Bounding an observable with 2-RDM conditions: 8 electrons in 6 orbitals of the molecule N#CN=O

The molecule CN₂O (SMILES N#CN=O, with its heavy atoms numbered from the left). It lies in the xy plane. Bond lengths in Å: N1–C 1.16; N3–O 1.20. We keep 8 electrons in 6 localized RHF/6-31G* orbitals, and freeze the other 20. Filled in the mean field: 1 = sp(N3), 2 = sp(N1), 3 = πz(N3–O), 4 = π(N1–C). Empty: 5 = πz*(N3–O), 6 = π*(N1–C).

H = Σ h_pq E_pq + ½ Σ (pq|rs)(E_pq E_rs − δ_qr E_ps), where E_pq = a_p†a_q + b_p†b_q, and a and b annihilate up and down electrons. Our bounds are for this finite model, defined by these rounded integrals, with h_pq = h_qp, (pq|rs) = (qp|rs) = (rs|pq) and all others zero. Repulsion integrals under 2 were replaced by their mean field. All energies are in millihartree.
h11 = −3225, h22 = −3115, h33 = −2854, h44 = −2981, h55 = −2682, h66 = −2625, h12 = −3, h14 = −40, h16 = −40, h24 = −3, h26 = −10, h35 = −342, h46 = −137
(11|11) = 772, (11|22) = 193, (11|33) = 452, (11|44) = 260, (11|55) = 536, (11|66) = 320, (22|22) = 770, (22|33) = 166, (22|44) = 499, (22|55) = 178, (22|66) = 479, (33|33) = 573, (33|44) = 214, (33|55) = 562, (33|66) = 249, (44|44) = 545, (44|55) = 238, (44|66) = 525, (55|55) = 600, (55|66) = 282, (66|66) = 547
(12|12) = 2, (13|13) = 25, (14|14) = 7, (15|15) = 49, (16|16) = 36, (24|24) = 44, (26|26) = 53, (35|35) = 180, (46|46) = 148, (56|56) = 3
(11|12) = −2, (11|14) = 13, (11|16) = 109, (11|26) = 6, (11|35) = 146, (11|46) = −56, (22|12) = 2, (22|14) = −31, (22|16) = −50, (22|26) = −2, (22|35) = 27, (22|46) = 166, (33|14) = 9, (33|16) = 46, (33|35) = −48, (33|46) = −41, (44|14) = −10, (44|16) = −47, (44|35) = 39, (44|46) = 44, (55|14) = 12, (55|16) = 60, (55|26) = 2, (55|35) = 16, (55|46) = −50, (66|16) = −39, (66|35) = 52, (66|46) = 3
(12|24) = −8, (12|26) = −9, (13|15) = 34, (13|36) = 4, (13|56) = 6, (14|35) = 4, (14|46) = −28, (15|36) = 5, (15|56) = 9, (16|26) = 2, (16|35) = 24, (16|46) = −8, (24|26) = 45, (26|35) = 2, (26|46) = 2, (35|46) = −10

We want two-sided bounds on A = E64, the one-electron density matrix element between π(N1–C) and π*(N1–C), in the lowest singlet. Which conditions matter for it? The variational 2-RDM (two-electron reduced density matrix) lower bound, or bootstrap, is a semidefinite program. Its unknowns are the one- and two-body moments (expectation values), and it minimizes ⟨H⟩ under conditions that the true state meets. The moments that it finds, the minimizer, need not be those of any state. They can be taken real, and averaged over spin rotations and the changes of orbitals' signs that leave H unchanged. We start with the sum rules ⟨N⟩ = 8, ⟨E_pq N⟩ = 8⟨E_pq⟩ and ⟨S²⟩ = 0, and with ⟨O†O⟩ ≥ 0 for every O that removes two electrons (the P condition), adds two (Q) or moves one (G). To bound A, we minimize ⟨A⟩ or ⟨−A⟩ instead, with the ceiling ⟨H⟩ ≤ −14777.60, which is just above the energy of the trial state. At each step we try further conditions, going on to larger ones, up to a limit, if none gains much. We shortlist them by their results, and from that list keep the cheapest that narrows the range at least nine tenths as much as the best. Tables also give the gain in the energy bound.

For orbital 1, say, α1 = a1†a1, β1 = b1†b1, α1′ = 1 − α1, n1 = E11, m1 = 2 − n1, S1 is its spin, and z1, s1 and d1 project on zero, single and double occupation. A configuration lists the number of electrons in each orbital. We compare with a trial state, here the lowest singlet eigenvector, at −14777.611. Its main configurations, with their weights rounded down, are 222200 92.8%, 220220 4.2%, 222002 2.2%, 022220 0.18%, 202202 0.09%, 220022 0.09%. Numbers are computed in floating point unless they are called proved. Proved bounds are rounded outwards. Unproved energies and gains can be off by 1 in their last digit, as we round them so that they add up. Working uses the printed numbers, an expectation value given without working uses the unrounded moments, and a 0 may be a small number rounded.

The trial state has ⟨A⟩ = −0.0192. Adding λA to H, made Hermitian, would change its energy by λ⟨A⟩ − ½χλ² to second order, with χ = 1.14 per hartree. So actual states with a small extra energy g can shift ⟨A⟩ by about √(2χg). P, Q and G bound the energy by −14778.929, which is g = 1.329 below the ceiling, and that suggests a range of ±0.0550. Diagonalizing H + λA for all λ shows that actual singlet states within that g shift it by −0.0547 and +0.0553 at most.

Step 1. The range is −0.0734 to 0.0365, a width of 0.1099. We always look at the end that is further from the trial state's value. Here that is the upper end, the minimizer of ⟨−A⟩. We show a few of the moments, rounded, in units of 10⁻⁴. We mostly pick ones that differ a lot from the trial state's, or that A or a test below depends on.
moment | meaning | trial state | minimizer
n6 | electrons in π*(N1–C) | 513 | 506
m1n6 | holes in sp(N3) times electrons in π*(N1–C) | 35 | 147
n5n6 | electrons in πz*(N3–O) times electrons in π*(N1–C) | 55 | 178
S3·S6 | spin correlation of πz(N3–O) and π*(N1–C) | 2 | 9
E64 | an electron from π(N1–C) to π*(N1–C) | −192 | 365
E61² | a pair from sp(N3) to π*(N1–C) | −361 | −641
E64m4 | an electron from π(N1–C) to π*(N1–C), times holes in π(N1–C) | 36 | −64
Against the trial state, the minimizer changes the terms of H that move no electrons by +1.12. Among the others, it saves most on moving a pair from sp(N3) to π*(N1–C) (−1.01), then two electrons from sp(N3) and πz(N3–O) to πz*(N3–O) and π*(N1–C) (−0.86), then a pair from sp(N3) to πz*(N3–O) (−0.51).

In the first two steps we search separately for broken equations ⟨[H, E_pq]⟩ = 0, and may reserve a numbered test for one of them, even if other kinds of test promise more. To find the other numbered tests, we scan thousands of simple inequalities at the minimizer, and pick a few that it breaks, favouring short ones with a large estimated gain.

(1) An eigenstate's energy doesn't change to first order when π*(N1–C) is rotated into π(N1–C), so ⟨[H, E46]⟩ = 0. We write out the commutator's largest terms, with the moments as plain numbers, and add the others last.
⟨[H, E46]⟩ = ⟨−744 E64 + 41 E64² + 100 n5 − 82 m3 + 45 E62² + 44 m4 − 88 z4 + …⟩ = −744(0.0365) + 41(−0.2925) + 100(0.0955) − 82(0.0899) + 45(−0.0609) + 44(0.0461) − 88(0.022) + (−5.93) ≈ −45.55, which is impossible.

(2) The spin of πz(N3–O) can couple to π*(N1–C) only while that holds one electron, and S3·S6 is −¾ in a singlet and ¼ in a triplet. So S3·S6 ≤ ¼ s6.
⟨¼ s6 − S3·S6⟩ = ¼(24) − 9 = −3, which is impossible. The trial state gives 1.1.

(3) W = 3 S3·S5 − 5 S3·S6 vanishes unless πz(N3–O) has an unpaired electron. If only orbital 5 has one too, W ≥ −9/4, and if only 6 has, W ≥ −5/4. If both have, W is −½ in the quartet and −3 or 4 in the doublets. So W ≥ −3 s3.
⟨3 s3 + 3 S3·S5 − 5 S3·S6⟩ = 3(24) + 3(−16) − 5(9) = −21, which is impossible. The trial state gives 6.8.

Erdahl's T1 condition is ⟨O†O + OO†⟩ ≥ 0 for any sum O of products of three annihilators. The three-body terms cancel. T2 is like T1, but for products of a creator followed by two annihilators. Braces limit O to some orbitals. Three sets in braces give the orbitals for each of O's three factors. The Brillouin conditions are ⟨[H, E_pq]⟩ = 0, which holds in any eigenstate. The stability condition is ⟨[O†, [H, O]]⟩ ≥ 0 for every combination O of the E_pq, which keeps N and S and so can't lower the energy.
A condition's cost is its number of Lagrange multipliers: one for an equation or inequality, and r(r + 1)/2 for each spin block with r rows, which makes 2034 for P, Q and G.
To search for good orbitals for a type of condition, we estimate the gains of many choices for the end that we look at, solve with up to three of the most promising, and list the best for that end. Other candidates may just take the orbitals of a numbered test. In all we solve with 19 conditions, and list 10. From a long list like this one we also drop some at random, but never the best of all for that end.
condition | cost | energy gain | least ⟨A⟩ | greatest ⟨A⟩ | width
(3) alone | 1 | 0.014 | −0.0731 | 0.0363 | 0.1094
(1) alone | 1 | 0.000 | −0.0261 | −0.0110 | 0.0151
(2) alone | 1 | 0.018 | −0.0734 | 0.0363 | 0.1097
Brillouin conditions | 15 | 0.000 | −0.0252 | −0.0123 | 0.0129
(2) for every choice of orbitals | 30 | 0.022 | −0.0731 | 0.0362 | 0.1093
T1 on {1,4,6} | 37 | 0.048 | −0.0726 | 0.0352 | 0.1078
(3) for every choice of orbitals | 120 | 0.018 | −0.0731 | 0.0362 | 0.1093
T1 on {1,3,4}{1,5,6}{1,5,6} | 328 | 0.156 | −0.0701 | 0.0331 | 0.1032
T2 on {1,6}†{3,5}{1,4,6} | 378 | 0.206 | −0.0693 | 0.0304 | 0.0997
stability condition | 666 | 0.000 | −0.0734 | 0.0365 | 0.1099
The Brillouin conditions close 0% of the energy gap, but 88% of the range. We keep (1) alone.

Step 2. We look at the upper end, the minimizer of ⟨−A⟩.
moment | meaning | trial state | minimizer
n6 | electrons in π*(N1–C) | 513 | 397
m1n6 | holes in sp(N3) times electrons in π*(N1–C) | 35 | 146
E61 | an electron from sp(N3) to π*(N1–C) | −64 | −401
E64 | an electron from π(N1–C) to π*(N1–C) | −192 | −110
E53² | a pair from πz(N3–O) to πz*(N3–O) | −4061 | −4147

(4) An eigenstate's energy doesn't change to first order when sp(N3) is rotated into π*(N1–C), so ⟨[H, E61]⟩ = 0.
⟨[H, E61]⟩ = ⟨749 E61 + 111 n5 − 148 E61² − 88 m3 + 28 E64² − 94 E61E53 + 85 E53 + …⟩ = 749(−0.0401) + 111(0.1006) − 148(−0.0674) − 88(0.0946) + 28(−0.2604) − 94(−0.0722) + 85(0.0488) + (−2.76) ≈ −16.33, which is impossible.

(5) This tests the amplitude for moving a pair from sp(N3) to πz(N3–O) with the T2 operators u = a3†a1a6, v = b6†b3a6 and w = b1†b3a6, writing (u,v) for ⟨u†v + vu†⟩.
(u,u) = ⟨α1α3′α6 + α1′α3α6′⟩ = ⟨½ m1 − ¼ m1m3 − ¼ m1n6 + ¼ m3n6 − ⅓ S1·S3 + ⅓ S1·S6 − ⅓ S3·S6⟩ = ½(89) − ¼(24) − ¼(146) + ¼(52) − ⅓(−7) + ⅓(−11) − ⅓(9) ≈ 10.7
(v,v) = ⟨β3α6β6′ + β3′α6′β6⟩ = ⟨½ n6 − d6 − ⅔ S3·S6⟩ = ½(397) − 188 − ⅔(9) = 4.5
(w,w) = ⟨β1′β3α6 + β1β3′α6′⟩ = ⟨½ m3 − ¼ m1m3 + ¼ m1n6 − ¼ m3n6 − ⅓ S1·S3 + ⅓ S1·S6 − ⅓ S3·S6⟩ = ½(946) − ¼(24) + ¼(146) − ¼(52) − ⅓(−7) + ⅓(−11) − ⅓(9) ≈ 486
(u,v) = ⟨a1†b6†b3a3⟩ = ⟨½ E13E63⟩ = ½(1) = 0.5
(u,w) = ⟨a3†b3†b1a1⟩ = ⟨½ E31²⟩ = ½(208) = 104
(v,w) = ⟨b6†b1β3′ − b6†b1α6⟩ = ⟨−½ E61n6 + ⅙ E61m3 + ⅙ E63E31⟩ = −½(25) + ⅙(−63) + ⅙(−11) ≈ −24.8
For O = 4u − 2v − w, (O,O) = 16(10.7) + 4(4.5) + 486 − 16(0.5) − 8(104) + 4(−24.8) = −264, which is impossible. The trial state gives 196.

Doublet or quartet limits O to that spin. We can ask that a few orbitals have a positive reduced density matrix, with only the electron numbers and spins that the other orbitals can complete. Its higher moments are new unknowns, shared with any other condition on those orbitals.
We solve with 14 conditions, and list 9.
condition | cost | energy gain | least ⟨A⟩ | greatest ⟨A⟩ | width
(4) alone | 1 | 0.000 | −0.0257 | −0.0116 | 0.0141
Brillouin conditions | 15 | 0.000 | −0.0252 | −0.0123 | 0.0129
density matrix of {1,3,6} | 91 | 0.301 | −0.0256 | −0.0120 | 0.0136
(5) for every choice of orbitals | 120 | 0.023 | −0.0261 | −0.0112 | 0.0149
T1 on {1,2,4,6} | 220 | 0.370 | −0.0251 | −0.0124 | 0.0127
density matrices of {1,3,4}, {1,3,6} and {1,4,6} | 273 | 0.368 | −0.0253 | −0.0129 | 0.0124
quartet T2 on {1,3,5,6} | 300 | 0.385 | −0.0252 | −0.0126 | 0.0126
stability condition | 666 | 0.000 | −0.0261 | −0.0110 | 0.0151
T1 on {1,4,5,6}{3,4,5,6}{3,4,5,6} | 721 | 0.264 | −0.0255 | −0.0124 | 0.0131
The Brillouin conditions close 0% of the energy gap, and 15% of the range. We keep the density matrices of {1,3,4}, {1,3,6} and {1,4,6}.

Step 3. We look at the upper end, the minimizer of ⟨−A⟩. The unit is now 10⁻⁵.
moment | meaning | trial state | minimizer
m4 | holes in π(N1–C) | 4713 | 3713
n6 | electrons in π*(N1–C) | 5125 | 4094
n5n6 | electrons in πz*(N3–O) times electrons in π*(N1–C) | 554 | 782
E64 | an electron from π(N1–C) to π*(N1–C) | −1919 | −1289
E53² | a pair from πz(N3–O) to πz*(N3–O) | −40612 | −41421

(6) An odd number of electrons in sp(N1), π(N1–C), πz*(N3–O) and π*(N1–C) leaves a net spin. With Y = m2 + m4 + n5 − n6 − 1 and T = S2 + S4 + S5 + S6, Y + 2Tz is odd, so its square is at least 1, and averaging over rotations gives 3Y² + 4T² ≥ 3.
⟨Y²⟩ = ⟨1 − m2 − m4 − n5 + 3 n6 + 2 z2 + 2 z4 + 2 d5 + 2 d6 + 2 m2m4 + 2 m2n5 − 2 m2n6 + 2 m4n5 − 2 m4n6 − 2 n5n6⟩ = 99440
⟨T²⟩ = ⟨¾ s2 + ¾ s4 + ¾ s5 + ¾ s6 + 2 S2·S4 + 2 S2·S5 + 2 S2·S6 + 2 S4·S5 + 2 S4·S6 + 2 S5·S6⟩ = 225
⟨3Y² + 4T² − 3⟩ = 3(99440) + 4(225) − 300000 = −780, which is impossible. The trial state gives 1615.

(7) X = n6 − m2 − m4, the electrons in sp(N1), π(N1–C) and π*(N1–C) less 4, takes integer values, so X² ≥ X.
⟨X⟩ = ⟨n6 − m2 − m4⟩ = 4094 − 178 − 3713 = 203
⟨X²⟩ = ⟨m2 + m4 + n6 + 2 z2 + 2 z4 + 2 d6 + 2 m2m4 − 2 m2n6 − 2 m4n6⟩ = 178 + 3713 + 4094 + 2(60) + 2(1804) + 2(1943) + 2(5) − 2(349) − 2(7375) = 161
⟨½X(X − 1)⟩ = ½(161) − ½(203) = −21, which is impossible. The trial state gives 38.

T2′ extends T2 by letting each of its two squares add its own single annihilators, on any of the same orbitals, to O.
We solve with 25 conditions, and list 10.
condition | cost | energy gain | least ⟨A⟩ | greatest ⟨A⟩ | width
(7) alone | 1 | 0.010 | −0.0253 | −0.0129 | 0.0124
(6) alone | 1 | 0.006 | −0.0253 | −0.0129 | 0.0124
Brillouin conditions | 15 | 0.000 | −0.0245 | −0.0139 | 0.0106
density matrix of {2,4,6} | 91 | 0.013 | −0.0253 | −0.0129 | 0.0124
density matrix of {1,3,5,6} | 507 | 0.684 | −0.0227 | −0.0159 | 0.0068
density matrix of {2,4,5,6} | 507 | 0.175 | −0.0247 | −0.0134 | 0.0113
quartet T2 on {1,2,5,6}†{1,3,5,6}{2,3,5,6} | 820 | 0.158 | −0.0249 | −0.0138 | 0.0111
all of T1 | 2695 | 0.381 | −0.0238 | −0.0142 | 0.0096
quartet T2 on {1,2,3,4,6}†{1,3,4,5,6}{2,3,4,5,6} | 2850 | 0.446 | −0.0238 | −0.0146 | 0.0092
T2′ on {1,3,5,6} | 2928 | 0.513 | −0.0238 | −0.0153 | 0.0085
We keep the density matrix of {1,3,5,6}.

Step 4. We look at the lower end, the minimizer of ⟨A⟩.
moment | meaning | trial state | minimizer
m4 | holes in π(N1–C) | 4713 | 5389
n6 | electrons in π*(N1–C) | 5125 | 5911
z2 | sp(N1) empty | 101 | 156
E64 | an electron from π(N1–C) to π*(N1–C) | −1919 | −2269
E64² | a pair from π(N1–C) to π*(N1–C) | −29971 | −31856

(8) The spin of sp(N1) can't pair fully with πz(N3–O) and πz*(N3–O) at once. They have spin j ≤ 1, and its product with a spin ½ is at least −(j + 1)/2. So S2·(S3 + S5) ≥ −s2.
⟨s2 + S2·S3 + S2·S5⟩ = 19 + (−4) + (−28) = −13, which is impossible. The trial state gives 1.4.

(9) An odd number of electrons in πz*(N3–O) leaves a net spin. With Y = n5 − 1 and T = 2 S2 + S5, Y + 2Tz is odd, so 3Y² + 4T² ≥ 3.
⟨Y²⟩ = ⟨1 − n5 + 2 d5⟩ = 100000 − 9143 + 2(4464) = 99785
⟨T²⟩ = ⟨3 s2 + ¾ s5 + 4 S2·S5⟩ = 3(19) + ¾(216) + 4(−28) = 107
⟨3Y² + 4T² − 3⟩ = 3(99785) + 4(107) − 300000 = −217, which is impossible. The trial state gives 16.7.

We solve with 18 conditions, and list 10.
condition | cost | energy gain | least ⟨A⟩ | greatest ⟨A⟩ | width
(8) alone | 1 | 0.009 | −0.0226 | −0.0159 | 0.0067
(9) alone | 1 | 0.001 | −0.0227 | −0.0159 | 0.0068
Brillouin conditions | 15 | 0.004 | −0.0222 | −0.0165 | 0.0057
(9) for every choice of orbitals | 30 | 0.001 | −0.0227 | −0.0159 | 0.0068
(8) for every choice of orbitals | 60 | 0.009 | −0.0226 | −0.0160 | 0.0066
T2′ on {1,2,4} | 606 | 0.036 | −0.0224 | −0.0161 | 0.0063
density matrices of {1,2,4,5} and {1,2,4,6} | 1014 | 0.122 | −0.0217 | −0.0166 | 0.0051
doublet T2 on {1,2,4,6}†{1,2,4}{2,4,6} | 1596 | 0.058 | −0.0221 | −0.0162 | 0.0059
T2 on {1,2,4,6}†{1,2,4}{2,4,6} | 1896 | 0.058 | −0.0221 | −0.0162 | 0.0059
all of T1 | 2695 | 0.105 | −0.0218 | −0.0165 | 0.0053
We keep the density matrices of {1,2,4,5} and {1,2,4,6}.

For comparison, we add whole conditions to P, Q and G in place of ours.
condition | cost | energy gap | width | width with the Brillouin conditions too
all of T1 | 2695 | 0.755 | 0.0834 | 0.0093
all of T2′ | 30201 | 0.010 | 0.0137 | 0.0015

For the conditions that we kept, the Lagrange multipliers write A and −A as constants plus terms with nonnegative expectation values (sum-of-squares certificates, too long to print). Rounding them and the trial state, checking in exact arithmetic and rounding the result outwards proves −0.0217 ≤ ⟨A⟩ ≤ −0.0165.